Contact forces on a line: energy bounds for ABCD with masses 2 : 4 : 3 : 1

Particles on a continuous line, at zero total momentum, have H = Σpᵢ²/2mᵢ − Σgᵢⱼ δ(xᵢ − xⱼ), with ħ = 1, masses m_A = 2, m_B = 4, m_C = 3 and m_D = 1, and couplings g_AB = 2, g_AC = 1, g_AD = 2, g_BC = −1, g_BD = 0 and g_CD = 2. Bound the bottom E of the spectrum of ABCD, and test its stability.

Bounds given as decimals are rounded outwards (lower ones down, upper ones up), and decimal values of ε down. Percentages come from the printed numbers.

Pairs. If the kinetic energy is shared out as Σaᵢⱼpᵢⱼ², with pᵢⱼ conjugate to xᵢ − xⱼ, each attractive pair contributes at least −g²/4a. With μ the reduced mass, the naive a = 1/(6μ) drops the pairs' overall motion, and Hall and Post's a = (mᵢ + mⱼ)/(2μΣm) does not. Their optimized version also mixes spectators' momenta into each pᵢⱼ (particles are numbered alphabetically). Percentages are gaps to the best upper bound, relative to its size.
The attractive pairs AB, AC, AD and CD get a = (1/8, 5/36, 1/4, 2/9) and E ≥ −8 − 9/5 − 4 − 9/2 = −183/10 (183%), or a = (9/40, 5/24, 9/40, 4/15) and E ≥ −40/9 − 6/5 − 40/9 − 15/4 ≥ −13.839 (114%). With p₁₂ = (p₁ − p₂)/2 + (7/107)p₃ + (12/107)p₄, p₁₃ = (p₁ − p₃)/2 + (67/320)p₂ − (9/320)p₄, p₁₄ = (p₁ − p₄)/2 + (61/205)p₂ + (18/205)p₃ and p₃₄ = (p₃ − p₄)/2 + (45/392)p₁ + (55/392)p₂, the shares can be a = (0.33807, 0.20512, 0.46827, 0.45812), rounded down, and E ≥ −8.496 (31%).

Orderings. Cut space into the orderings of the particles, and split each contact's g into shares y and y′ for the two orderings that meet there. In one ordering, give the particles numbers u that step up by y from left to right. Completing the squares |∂ᵢΨ + 2mᵢuᵢΨ|², with Σmu shifted to 0, absorbs those shares and leaves the energy ε = −2[Σmu² − (Σmu)²/Σm], so E ≥ min ε. One choice is y = g/2. Another is Barta's, 2mᵢuᵢ = −∂ᵢ ln ψ for ψ = exp(−Σκᵢⱼ|xᵢ − xⱼ|) with κ = μg, and then ε is ψ's local energy. Mirror images are counted together.
Here κ = 8/3 (AB), 6/5 (AC), 4/3 (AD), −12/7 (BC), 0 (BD) and 3/2 (CD).
ordering | ε for y = g/2 | 2mu from ψ | its ε
ABCD | −21/5 | −26/5, 92/21, −141/70, 17/6 | −13.850
ABDC | −49/5 | −26/5, 92/21, −1/6, 69/70 | −9.335
ACBD | −21/20 | −26/5, 99/70, 20/21, 17/6 | −11.221
ACDB | −39/5 | −26/5, 99/70, 17/6, 20/21 | −11.221
ADBC | −61/20 | −26/5, −1/6, 92/21, 69/70 | −9.335
ADCB | −51/5 | −26/5, −1/6, 309/70, 20/21 | −10.135
BACD | −69/5 | −20/21, 2/15, −141/70, 17/6 | −4.808
BADC | −161/5 | −20/21, 2/15, −1/6, 69/70 | −0.294
BCAD | −69/20 | −20/21, −309/70, 38/15, 17/6 | −8.980
BDAC | −181/20 | −20/21, −17/6, 14/5, 69/70 | −6.250
CABD | −181/20 | −69/70, −14/5, 20/21, 17/6 | −6.250
CBAD | −149/20 | −69/70, −92/21, 38/15, 17/6 | −8.180
Halving is limited by BADC, where u = (0, 1, 2, 3) and E ≥ −2[33 − 13²/10] = −161/5 (398%). Barta's choice is limited by ABCD, and gives E ≥ −13.850 (114%).

Best shares. Maximizing min ε, with y + y′ ≥ g at each contact, is a convex problem, whose solution is rounded here. The last column compares its multipliers with the orderings' probabilities in the best one-term trial state, each rounded so that they add up to 1.
ordering | y | ε | probability
ABCD | 1.32, −0.63, 1.23 | −6.983 | 0.139 / 0.087
ABDC | 1.36, −0.52, 0.77 | −7.075 | 0.093 / 0.098
ACBD | 1.33, −0.37, 1.14 | −7.086 | 0.042 / 0.045
ACDB | 0.89, 1.33, −1.14 | −6.976 | 0.072 / 0.047
ADBC | 1.09, 0.52, −0.41 | −6.978 | 0.050 / 0.047
ADCB | 1.04, 0.67, −0.59 | −7.059 | 0.065 / 0.043
BACD | 0.68, −0.06, 1.44 | −7.068 | 0.123 / 0.148
BADC | 0.64, 0.21, 0.56 | −6.923 | 0.080 / 0.166
BCAD | −0.59, 1.06, 0.96 | −6.990 | 0.101 / 0.071
BDAC | −1.02, 1.79, 0.11 | −7.102 | 0.080 / 0.087
CABD | −0.33, 1, 1.02 | −6.987 | 0.075 / 0.084
CBAD | −0.41, 1, 0.91 | −7.021 | 0.080 / 0.077
So E ≥ −7.102, and with six decimals in y, E ≥ −7.019 (8.6%, 0.09 s).

Upper bounds. The state exp(−Σ c × gap between neighbours) is continuous if each rate c depends only on the two groups that the gap separates, and an ordering then has weight Π1/c, as does its mirror image.
Barta's ψ has c = 26/5 (A|BCD), 20/21 (B|ACD), 69/70 (C|ABD), 17/6 (D|ABC), 86/105 (AB|CD), 53/14 (AC|BD) and 161/30 (AD|BC), and the weighted mean of its unrounded ε gives E ≤ −4.014. Rates (4.6, 2.7, 2.5, 2.8, 2.5, 4.8, 5.2) give −6.196, and a sum of six such terms gives −6.465 (5.4 s).

Result. The same method bounds the fragments, whose energies are the break-up thresholds. For the whole cluster, −7.019 ≤ E ≤ −6.465. The thresholds obey E(ACD) ≥ −4.627, E(ABD) ≥ −4.226, E(CD) + E(AB) ≥ −4.167 and E(ABC) ≥ −3.127, and the rest are no lower than the last, so ABCD is stable by at least 1.8.